A sum of squares for the transverse-field Ising model on an infinite comb

Each site has a spin ½ with Pauli matrices X, Y, Z, and a string is a product of these. H is the sum of h over all shifts of the site numbers by multiples of 2. Enclose the ground-state energy per cell, e₀, for
  (a) h = −2Z₁Z₂ − 4Z₁Z₃ − 2X₁ − 3X₂
  (b) h = −Z₁Z₂ − 2Z₁Z₃ − 5X₁ − 5X₂

Bounds are rounded outwards (lower ones down, upper ones up). Unless stated otherwise, percentages come from the rounded numbers as printed.

(a) Giving each term its own lowest eigenvalue, e₀ ≥ −11. The aim is to write the energy as a constant plus squares A†A, whose means cannot be negative. H is unchanged by shifts. Average the ground state over them, and write ≃ between operators that then have equal means. In A†A, two strings with real coefficients leave a cross term only if they commute, and a relative factor i reverses that. Take
  A₁ = 4 − 4Z₁Z₃ − X₁ + iZ₁Y₃
    A₁†A₁ = 34 − 32Z₁Z₃ − 8X₁ − 8X₃ − 2Y₁Y₃ ≃ 34 − 32Z₁Z₃ − 16X₁ − 2Y₁Y₃
  A₂ = 9X₃ − 3X₄ + 8iZ₁Y₃ + 2iZ₃Y₅
    A₂†A₂ = 158 − 54X₃X₄ − 144Z₁Z₃ + 36Y₃Y₅ ≃ 158 − 54X₁X₂ − 144Z₁Z₃ + 36Y₁Y₃
  A₃ = 9 − 5Z₁Z₂ − X₁ − 7X₂
    A₃² = 156 − 90Z₁Z₂ − 18X₁ − 126X₂ + 14X₁X₂
Let W = 18A₁†A₁ + A₂†A₂ + 4A₃², and compare it with the energy term by term:
operator | coefficient in W | in 180h
Z₁Z₂ | 4·(−90) = −360 | −360
Z₁Z₃ | 18·(−32) − 144 = −720 | −720
X₁ | 18·(−16) + 4·(−18) = −360 | −360
X₂ | 4·(−126) = −504 | −540
Y₁Y₃ | 18·(−2) + 36 = 0 | 0
X₁X₂ | −54 + 4·14 = 2 | 0
1 | 18·34 + 158 + 4·156 = 1394 | 0
So 180h ≃ W − 1394 − 36X₂ − 2X₁X₂. As ⟨W⟩ ≥ 0 and no string's mean exceeds 1 in size, e₀ ≥ (−1394 − 36 − 2)/180 = −358/45 ≥ −7.9556.

For an upper bound, take these blocks side by side (unnormalized, with Z = 1 on ↑), repeated every two sites:
  |↑⟩ + 7|↓⟩ on site 1, with ⟨X₁⟩ = 7/25, ⟨Z₁⟩ = −24/25
  |↑⟩ + 2|↓⟩ on site 2, with ⟨X₂⟩ = 4/5, ⟨Z₂⟩ = −3/5
A term's mean is the product of its parts' means in the blocks. This gives ⟨h⟩ = −2·(−24/25)·(−3/5) − 4·(−24/25)·(−24/25) − 2·(7/25) − 3·(4/5) = −7.7984.

Hence −7.9556 ≤ e₀ ≤ −7.7984, a gap of 2.0% of the trial energy's depth below the spectrum's mean (at 0). A ring of 12 sites gives −7.835 (uncertified). Of the unrounded lower bound's slack in that ring, in shares rounded to add up, the squares in turn hold 7%, 42%, 17%, and the leftover terms 34%.

(b) Term by term, e₀ ≥ −13. Average as before. Take
  A₁ = 3 − 3X₅ − Z₁Z₅
    A₁² = 19 − 18X₅ − 6Z₁Z₅ ≃ 19 − 18X₁ − 6Z₁Z₅
  A₂ = 5 − Z₁Z₂ − 5X₂
    A₂² = 51 − 10Z₁Z₂ − 50X₂
  A₃ = 3Z₁ − 12Z₃ + 2Z₅ + 11iY₃
    A₃†A₃ = 278 − 72Z₁Z₃ + 12Z₁Z₅ − 48Z₃Z₅ − 264X₃ ≃ 278 − 120Z₁Z₃ + 12Z₁Z₅ − 264X₁
Let W = 2A₁² + 6A₂² + A₃†A₃:
operator | in W | in 60h
Z₁Z₂ | 6·(−10) = −60 | −60
Z₁Z₃ | −120 | −120
X₁ | 2·(−18) − 264 = −300 | −300
X₂ | 6·(−50) = −300 | −300
Z₁Z₅ | 2·(−6) + 12 = 0 | 0
1 | 2·19 + 6·51 + 278 = 622 | 0
So 60h ≃ W − 622. As ⟨W⟩ ≥ 0, e₀ ≥ −311/30 ≥ −10.3667.

For an upper bound, start from the state with X₁ = X₂ = X₃ = X₄ = 1, repeated every four sites. With c = cos θ and s = sin θ, U = exp(iθG/2) has U†PU = cP + i·sPG if P anticommutes with G. Apply U, with all its repeats, in turn for
  G = Z₁Y₃, c₁ = 40/41, s₁ = 9/41
  G = Z₃Y₅, c₂ = 40/41, s₂ = 9/41
Only products of the fixed strings have nonzero means in the starting state, so ⟨Z₁Z₂⟩ = ⟨Z₃Z₄⟩ = 0, ⟨Z₁Z₃⟩ = s₁c₂ = 360/1681, ⟨X₁⟩ = ⟨X₃⟩ = c₁c₂ = 1600/1681, ⟨X₂⟩ = ⟨X₄⟩ = 1, ⟨Z₃Z₅⟩ = c₁s₂ = 360/1681. The terms of h and of its shift by 2 give e₀ ≤ [−2·(360/1681) − 5·(1600/1681) − 5 − 2·(360/1681) − 5·(1600/1681) − 5]/2 ≤ −10.1873.

Hence −10.3667 ≤ e₀ ≤ −10.1873, a gap of 1.8% of the trial energy's depth below the spectrum's mean (at 0). A ring of 12 sites gives −10.255. The squares hold 43%, 21%, 36%.